Spin conditions in density-matrix bounds: SiP⁺ at 3.5 Å, (6e, 7o)

The bond is stretched from 2.08 to 3.5 Å. H is the Coulomb Hamiltonian of 6 electrons in the 7 natural orbitals of a CASSCF/cc-pVTZ solution, averaged equally over ³A₂ and ¹A₁, with 11 inner orbitals (7 a₁, 2 b₁, 2 b₂) kept full. This finite model is defined by its integrals in double precision, and its lower bounds say nothing about the continuum.

Orbitals (C2v labels; main atomic weights):
1 (a₁): Si 3sσ
2 (a₁): σ; P 3p 51%, Si 3p 48%
3 (b₁), 4 (b₂): P 3pπ
5 (a₁): σ*; Si 3p 51%, P 3p 47%
6 (b₁), 7 (b₂): Si 3pπ

The determinant Φ with occupations |2211000⟩ and unpaired spins up lies at −629.2200 hartree. E is H's lowest triplet eigenvalue, in millihartree (mEh) from there, and −E will be called the correlation energy. How much does each way of imposing the spin tighten the lower bound, and can the bounds order the triplet and the singlet of this H?

Energy bounds are rounded outwards (lower ones down, upper ones up). The gaps and percentages that follow come from the printed numbers.

⟨H⟩ is linear in the one- and two-electron density matrices (the moments), so its minimum under conditions that every state obeys is a lower bound, here certified in interval arithmetic. The minimizing moments are called the optimum. With annihilators a, occupations n = a†a and their total N, ⟨B†B⟩ ≥ 0 for any linear combination B of monomials aa (D), a†a† (Q) or a†a (G). For aaa (T1) or a†aa (T2), the three-electron terms cancel in ⟨B†B + BB†⟩ ≥ 0. T2′ is ⟨B†B + CC†⟩ ≥ 0, where C is of type a†aa and B adds single annihilators to it.

Full CI (148 ³A₂ functions) gives a state Ψ with the leading weights |2211000⟩ 0.662, |2111100⟩ 0.146, |2011200⟩ 0.124, |0211020⟩ 0.011, |0211002⟩ 0.011, |2201010⟩ 0.0095 and occupations 1.925, 1.559, 0.977, 0.999, 0.434, 0.059, 0.048. Another triplet lies only about 12 mEh higher, so an optimum may resemble a mixture of states more than Ψ. Ψ proves E ≤ −106.420 and is numerically exact, so a lower bound's gap to that is its own slack. The lowest singlet (¹A₁, led by |2220000⟩ 0.472, |2202000⟩ 0.239) is at most −54.949, the lowest quintet (⁵B₂, led by |2111010⟩ 0.789, |2011110⟩ 0.177) is at most −95.7 and the lowest septet (⁷B₂, led by |1111110⟩ 1.00) is at most 86.9.

With only ⟨X(N − 6)⟩ = 0, for X = 1 or a†a, every spin is admitted. ⟨X(S_z − 1)⟩ = 0 admits every S ≥ 1. ⟨S²⟩ = 2 on spin-averaged moments admits mixtures, such as 2/3 singlet and 1/3 quintet (2/3×0 + 1/3×6 = 2). Those trial states give 2/3×(−54.949) + 1/3×(−95.7) ≈ −68.5, which is above E, so this mixture does no harm. One can also fix ⟨S²⟩ together with any S_z of the triplet. In the top component, S_z = 1, which is Ψ's and has 4 ↑ and 2 ↓ electrons, ⟨S₋S₊⟩ = 2 − 1×2 = 0, so ⟨XS₊⟩ = 0 as well.

Lower bounds on E, with gaps over the correlation energy (– was not run):
imposed | moments | DQG | DQG+T1 | DQG+T1+T2′ | seconds | ⟨S²⟩ at DQG
no spin | 209 | −125.14 (18%) | −117.95 (11%) | −109.30 (2.7%) | 0.2/0.3/1.2 | 2.14
S², averaged | 209 | −125.13 (18%) | −117.80 (11%) | −109.29 (2.7%) | 0.1/0.2/1.0 | 2.00
S_z = 1 alone | 503 | −119.72 (12%) | −112.98 (6.2%) | – | 0.4/1.0 | 2.77
S², S_z = 0 | 503 | −125.10 (18%) | −116.80 (9.8%) | – | 0.4/0.8 | 2.00
S², S_z = 1, S₊ | 503 | −118.38 (11%) | −111.97 (5.2%) | −107.100 (0.64%) | 0.4/0.9/5.0 | 2.00

The top component closes 36% of the averaged DQG gap.

With S_z = 1 alone, the DQG optimum breaks ⟨XS₊⟩ = 0 for X = a†₃↓a₃↑.
term of XS₊ | Ψ | that optimum
a†₁↑a†₃↓a₃↑a₁↓ | −0.001 | −0.003
a†₂↑a†₃↓a₃↑a₂↓ | −0.016 | 0.045
n₃↓ − n₃↑n₃↓ | 0.033 | 0.087
a†₃↓a†₄↑a₄↓a₃↑ | 0.033 | 0.087
a†₃↓a†₅↑a₅↓a₃↑ | −0.050 | −0.021
a†₃↓a†₆↑a₆↓a₃↑ | 0.000 | 0.011
a†₃↓a†₇↑a₇↓a₃↑ | 0.000 | 0.002
sum | −0.001 (0 before rounding) | 0.208

Even in the top component, the DQG optimum violates T1, for example on orbitals 1 [Si 3sσ] and 6, 7 [Si 3pπ]. For B = a₇↑a₆↑a₁↓ (braces are anticommutators), {B†, B} = n₁↓n₆↑n₇↑ + (1−n₁↓)(1−n₆↑)(1−n₇↑) = 1 − n₁↓ − n₆↑ − n₇↑ + n₁↓n₆↑ + n₁↓n₇↑ + n₆↑n₇↑ has the mean 0.001 in Ψ, but −0.022 in that optimum. Alone, this inequality gives E ≥ −117.96, closing 3.5% of the gap.

There too, the DQG optimum violates T2, for example on orbitals 6, 7 [Si 3pπ]. For B = a†₇↓a₇↑a₆↓, {B†, B} = n₆↓n₇↑(1−n₇↓) + (1−n₆↓)(1−n₇↑)n₇↓ = n₇↓ + n₆↓n₇↑ − n₆↓n₇↓ − n₇↑n₇↓ has the rounded mean 0.000 in Ψ, but −0.011 in that optimum. Alone, this inequality gives E ≥ −118.29, closing 0.8% of the gap.

With averaged moments, the DQG optimum violates T1, for example on orbitals 2 [σ] and 5 [σ*]. For B = a₅↑a₂↓a₂↑, {B†, B} = n₂↑n₂↓n₅↑ + (1−n₂↑)(1−n₂↓)(1−n₅↑) = 1 − n₂↑ − n₂↓ − n₅↑ + n₂↑n₂↓ + n₂↑n₅↑ + n₂↓n₅↑ has the mean 0.002 in the averaged Ψ, but −0.037 in that optimum.

The singlet is bounded with averaged moments and ⟨S²⟩ = 0. With the top component's bounds and the two trial energies, that encloses its height above the triplet.
conditions | singlet ≥ | at least | at most
DQG | −87.2 | −87.2 − (−106.420) = 19.220 | −54.949 − (−118.38) = 63.431
DQG+T1 | −74.65 | −74.65 − (−106.420) = 31.770 | −54.949 − (−111.97) = 57.021
DQG+T1+T2′ | −64.61 | −64.61 − (−106.420) = 41.810 | −54.949 − (−107.100) = 52.151
DQG proves that the triplet is the lower of the two in these orbitals, and the last rung pins the splitting to a width of 10.341, or 20% of the trial energies' difference.